A sum of squares for three coupled anharmonic coordinates

(a) A particle in three dimensions has H = −∇² + V with V = 4x⁴ + 2x²z² + z⁴/4 − xy + 4y² + 4z² (ħ²/2m = 1). E₀ is its lowest energy. Enclose E₀ between a sum of squares and a Gaussian.
(b) As in (a), with V = 4x⁴ + 4x²z² + z⁴/4 − xy + 4y² + 4z².
(c) As in (a), with V = 4x⁴ + 9x²z² + z⁴/4 − xy + 4y² + 4z².

Bounds are rounded outwards (lower ones down, upper ones up). Gaps and percentages come from the rounded numbers as printed.

(a) For any real vector field W, H = ΣAᵢ†Aᵢ + U with Aᵢ = ∂ᵢ + Wᵢ and U = V + div W − |W|². So E₀ ≥ min U.

W = (7x/4, 7y/4, 7z/4) has div W = 21/4 and |W|² = 49x²/16 + 49y²/16 + 49z²/16, so
  U = 4x⁴ + 2x²z² + z⁴/4 − 49x²/16 − xy + 15y²/16 + 15z²/16 + 21/4
    = 4(x² + 3z²/32 − 55/128)² + (55/256)(z² + 1/44)² + 5x²z²/4 + (3/8)(x − 4y/3)² + 13y²/48 + 5z²/4 + 397/88
and E₀ ≥ 397/88 > 4.511.

W = (5x/3, 11y/6, 13z/6) has div W = 17/3 and |W|² = 25x²/9 + 121y²/36 + 169z²/36, so
  U = 4x⁴ + 2x²z² + z⁴/4 − 25x²/9 − xy + 23y²/36 − 25z²/36 + 17/3
    = 4(x² + 3z²/16 − 59/144)² + (7/64)(z² − 23/63)² + x²z²/2 + (1/2)(x − y)² + 5y²/36 + 2824/567
and E₀ ≥ 2824/567 > 4.980.

W = (17x/10 − 2y/15, 59y/30 − 2x/15, 13z/6) has div W = 35/6 and |W|² = 2617x²/900 − 44xy/45 + 3497y²/900 + 169z²/36, so
  U = 4x⁴ + 2x²z² + z⁴/4 − 2617x²/900 − xy/45 + 103y²/900 − 25z²/36 + 35/6
    = 4(x² + 39z²/160 − 673/1800)² + (79/6400)(z² + 2588/3555)² + x²z²/20 + (1/12)(x − 2y/15)² + 61y²/540 + z²/60 + 67415/12798
and E₀ ≥ 67415/12798 > 5.267.

Upper bound. Let ψ² be Gaussian with covariance C = [[α, κ, 0], [κ, β, 0], [0, 0, δ]] and mean 0, so that its kinetic energy is tr C⁻¹/4. Here ⟨V⟩ = 12α² + 2αδ + 3δ²/4 − κ + 4β + 4δ. With α = 3/16, β = 1/4, δ = 1/4 and κ = 1/100, E₀ ≤ (2500/1871 + 1875/1871 + 1) + (27/64 + 3/32 + 3/64 − 1/100 + 1 + 1) < 5.891.

So 5.267 ≤ E₀ ≤ 5.891, a gap of 11% of the zero-point energy (5.82). Numerically (uncertified) E₀ ≈ 5.8245. On the same scale the lower bounds 4.511, 4.980 and 5.267 miss it by 23%, 15% and 9.6%, and the upper by 1.1%.

(b) W = (7x/4, 7y/4, 7z/4) has div W = 21/4 and |W|² = 49x²/16 + 49y²/16 + 49z²/16, so
  U = 4x⁴ + 4x²z² + z⁴/4 − 49x²/16 − xy + 15y²/16 + 15z²/16 + 21/4
    = 4(x² + z²/8 − 57/128)² + (3/16)(z² − 5/16)² + 3x²z² + (1/2)(x − y)² + 7y²/16 + 3z²/2 + 4545/1024
and E₀ ≥ 4545/1024 > 4.43.

W = (9x/5, 9y/5, 11z/5) has div W = 29/5 and |W|² = 81x²/25 + 81y²/25 + 121z²/25, so
  U = 4x⁴ + 4x²z² + z⁴/4 − 81x²/25 − xy + 19y²/25 − 21z²/25 + 29/5
    = 4(x² + 7z²/32 − 187/400)² + (15/256)(z² − 14/75)² + 9x²z²/4 + (1/2)(x − y)² + 13y²/50 + 9232/1875
and E₀ ≥ 9232/1875 > 4.92.

W = (28x/15 − 2y/15, 59y/30 − 2x/15, 11z/5) has div W = 181/30 and |W|² = 788x²/225 − 46xy/45 + 3497y²/900 + 121z²/25, so
  U = 4x⁴ + 4x²z² + z⁴/4 − 788x²/225 + xy/45 + 103y²/900 − 21z²/25 + 181/30
    = 4(x² + 39z²/160 − 3197/7200)² + (79/6400)(z² − 1/15)² + 41x²z²/20 + (1/20)(x + 2y/9)² + 907y²/8100 + 11z²/400 + 849631/162000
and E₀ ≥ 849631/162000 > 5.24.

Upper bound. Here ⟨V⟩ = 12α² + 4αδ + 3δ²/4 − κ + 4β + 4δ. With α = 3/16, β = 1/4, δ = 1/4 and κ = 1/100, E₀ ≤ (2500/1871 + 1875/1871 + 1) + (27/64 + 3/16 + 3/64 − 1/100 + 1 + 1) < 5.99.

So 5.24 ≤ E₀ ≤ 5.99, a gap of 13% of the zero-point energy (5.92). Numerically (uncertified) E₀ ≈ 5.918. On the same scale the lower bounds 4.43, 4.92 and 5.24 miss it by 25%, 17% and 11%, and the upper by 1.2%.

(c) W = (7x/4, 7y/4, 7z/4) has div W = 21/4 and |W|² = 49x²/16 + 49y²/16 + 49z²/16, so
  U = 4x⁴ + 9x²z² + z⁴/4 − 49x²/16 − xy + 15y²/16 + 15z²/16 + 21/4
    = 4(x² + z²/8 − 57/128)² + (3/16)(z² − 5/16)² + 8x²z² + (1/2)(x − y)² + 7y²/16 + 3z²/2 + 4545/1024
and E₀ ≥ 4545/1024 > 4.43.

W = (9x/5, 9y/5, 11z/5) has div W = 29/5 and |W|² = 81x²/25 + 81y²/25 + 121z²/25, so
  U = 4x⁴ + 9x²z² + z⁴/4 − 81x²/25 − xy + 19y²/25 − 21z²/25 + 29/5
    = 4(x² + 7z²/32 − 187/400)² + (15/256)(z² − 14/75)² + 29x²z²/4 + (1/2)(x − y)² + 13y²/50 + 9232/1875
and E₀ ≥ 9232/1875 > 4.92.

W = (37x/20 − y/8, 39y/20 − x/8, 11z/5) has div W = 6 and |W|² = 5501x²/1600 − 19xy/20 + 6109y²/1600 + 121z²/25, so
  U = 4x⁴ + 9x²z² + z⁴/4 − 5501x²/1600 − xy/20 + 291y²/1600 − 21z²/25 + 6
    = 4(x² + 15z²/64 − 5507/12800)² + (31/1024)(z² − 4691/6200)² + 57x²z²/8 + (3/800)(x − 20y/3)² + 73y²/4800 + z²/80 + 208013/39680
and E₀ ≥ 208013/39680 > 5.24.

Upper bound. Here ⟨V⟩ = 12α² + 9αδ + 3δ²/4 − κ + 4β + 4δ. With α = 1/5, β = 3/10, δ = 1/5 and κ = 3/250, E₀ ≤ (3125/2494 + 3125/3741 + 5/4) + (12/25 + 9/25 + 3/100 − 3/250 + 6/5 + 4/5) < 6.20.

So 5.24 ≤ E₀ ≤ 6.20, a gap of 16% of the zero-point energy (6.12). Numerically (uncertified) E₀ ≈ 6.123. On the same scale the lower bounds 4.43, 4.92 and 5.24 miss it by 28%, 20% and 14%, and the upper by 1.3%.